Partition function of an Ising antiferromagnet on the complete bipartite graph K(4,6)

Spins σ = ±1 on sites a to j have H = −ΣJσσ′ over 24 bonds.
J = −1: ae, ag, ah, aj, be, bf, bg, bi, cf, cg, ch, ci, cj, de, dg, dj
J = −2: af, ai, bh, bj, ce, df, dh, di
Bound ln Z at kT = 2.

Bounds are rounded outwards (lower ones down, upper ones up), and the gaps between them come from the printed numbers.

As a trial state, keep only the tree ai, bh, bj, ce, de, df, dg, dh, di. Correlations multiply along it, with t₁ = tanh(1/2) = 0.4621 and t₂ = tanh(1) = 0.7616, so the other bonds' J⟨σσ⟩ are: ae via id, t₁t₂²; af via id, 2t₂³; ag via id, t₁t₂²; ah via id, t₂³; aj via idhb, t₂⁵; be via hd, t₁t₂²; bf via hd, t₂³; bg via hd, t₁t₂²; bi via hd, t₂³; cf via ed, t₁t₂²; cg via ed, t₁²t₂; ch via ed, t₁t₂²; ci via ed, t₁t₂²; cj via edhb, t₁t₂⁴; dj via hb, t₂³. Gibbs–Bogoliubov adds (t₁²t₂ + 7t₁t₂² + 6t₂³ + t₁t₂⁴ + t₂⁵)/T to 10 ln 2 + 7 ln cosh(1) + 2 ln cosh(1/2), so ln Z ≥ 12.758. Retuning the tree's correlations gives 16.722, with de moving most, to −0.999.

If a random tree contains each bond with probability ρ, then H is the mean of tree models with couplings J/ρ, and convexity bounds ln Z from above. With the three trees
ae, af, ah, be, bi, cf, cg, cj, de
af, bh, bj, ce, ci, df, dg, di, dj
ag, ai, aj, bf, bg, ce, ch, df, dh
equally likely, ln Z ≤ 10 ln 2 + (22/3) ln cosh(3/2) + (5/3) ln cosh(3) ≤ 17.054. Weighting all spanning trees by Π|J| makes ρ = |J| times the effective resistance: it runs from about 0.29 on ah to about 0.54 on ce. The unrounded values give 16.975.

Any n sites can hold Σρ ≤ n − 1, and within that limit the best ρ evens out |J|/ρ. The densest part is the whole graph, with Σ|J| = 32 for nine tree bonds. So ln Z ≤ 10 ln 2 + 9 ln cosh(16/9) ≤ 16.947, whatever the signs.

Splitting Z by the relative signs of some spins merges them into one, which feels the sum of their fields. Each line bounds one branch's ln Z with its own best ρ, after any constant ΣJσσ′/T among the merged spins.
a = d: field −2e − 4f − 2g − 3h − 4i − 2j; 9 ln 2 + 8 ln cosh(2) ≤ 16.839
a = −d: field h; 9 ln 2 + 4 ln cosh(9/8) + 3 ln cosh(1) + ln cosh(1/2) ≤ 9.789
a = d = c: field −4e − 5f − 3g − 4h − 5i − 3j; 8 ln 2 + 2 ln cosh(5/2) + 4 ln cosh(9/4) + ln cosh(2) ≤ 16.769
a = d = −c: field −3f − g − 2h − 3i − j; 8 ln 2 + 5 ln cosh(3/2) + ln cosh(1) + ln cosh(1/2) ≤ 10.377
a = −d = c: field −2e − f − g − i − j; 8 ln 2 + 7 ln cosh(1) ≤ 8.582
a = −d = −c: field 2e + f + g + 2h + i + j; 8 ln 2 + 4 ln cosh(5/4) + 3 ln cosh(1) ≤ 9.390
a = d = c = b: field −5e − 6f − 4g − 6h − 6i − 5j; 7 ln 2 + 3 ln cosh(3) + 2 ln cosh(5/2) + ln cosh(2) ≤ 16.733
a = d = c = −b: field −3e − 4f − 2g − 2h − 4i − j; 7 ln 2 + 2 ln cosh(2) + ln cosh(3/2) + 2 ln cosh(1) + ln cosh(1/2) ≤ 9.346
a = d = −c = b: field −e − 4f − 2g − 4h − 4i − 3j; 7 ln 2 + 3 ln cosh(2) + ln cosh(3/2) + ln cosh(1) + ln cosh(1/2) ≤ 10.237
a = d = −c = −b: field e − 2f − 2i + j; 7 ln 2 + 2 ln cosh(1) + 2 ln cosh(1/2) ≤ 5.960
a = −d = c = b: field −3e − 2f − 2g − 2h − 2i − 3j; 7 ln 2 + 2 ln cosh(3/2) + 4 ln cosh(1) ≤ 8.299
a = −d = c = −b: field −e + 2h + j; 7 ln 2 + ln cosh(1) + 2 ln cosh(1/2) ≤ 5.527
a = −d = −c = b: field e − j; 7 ln 2 + 2 ln cosh(1/2) ≤ 5.093
a = −d = −c = −b: field 3e + 2f + 2g + 4h + 2i + 3j; 7 ln 2 + ln cosh(2) + 2 ln cosh(3/2) + 3 ln cosh(1) ≤ 9.190
The table sums Z over the branches, giving each its own retuned tree for the lower bound. The spins are picked greedily for the upper bound, in an untimed search. Gaps are relative to ln Z − 10 ln 2, which by enumeration is 9.804.
spins merged | ln Z ≥ | ln Z ≤ | gap | time
ad | 16.734 | 16.840 | 1.1% | 0.08 s
adc | 16.734 | 16.772 | 0.39% | 0.1 s
adcb | 16.735 | 16.736 | 0.010% | 0.02 s

Of 90 rings of 4 bonds, none is frustrated. Enumeration gives the levels −32 (×2), −24 (×2), −22 (×4), −20 (×6), … and ln Z = 16.735. Bethe's choice ρ = 1 gives 12.324, which the bounds already show to be too low. At other temperatures, without branching, ln Z is bounded as follows.
T | tree ≥ | exact | reweighted ≤
8 | 7.18 | 7.37 | 7.80
4 | 9.18 | 9.37 | 10.10
1 | 32.69 | 32.69 | 32.71
1/2 | 64.69 | 64.69 | 64.70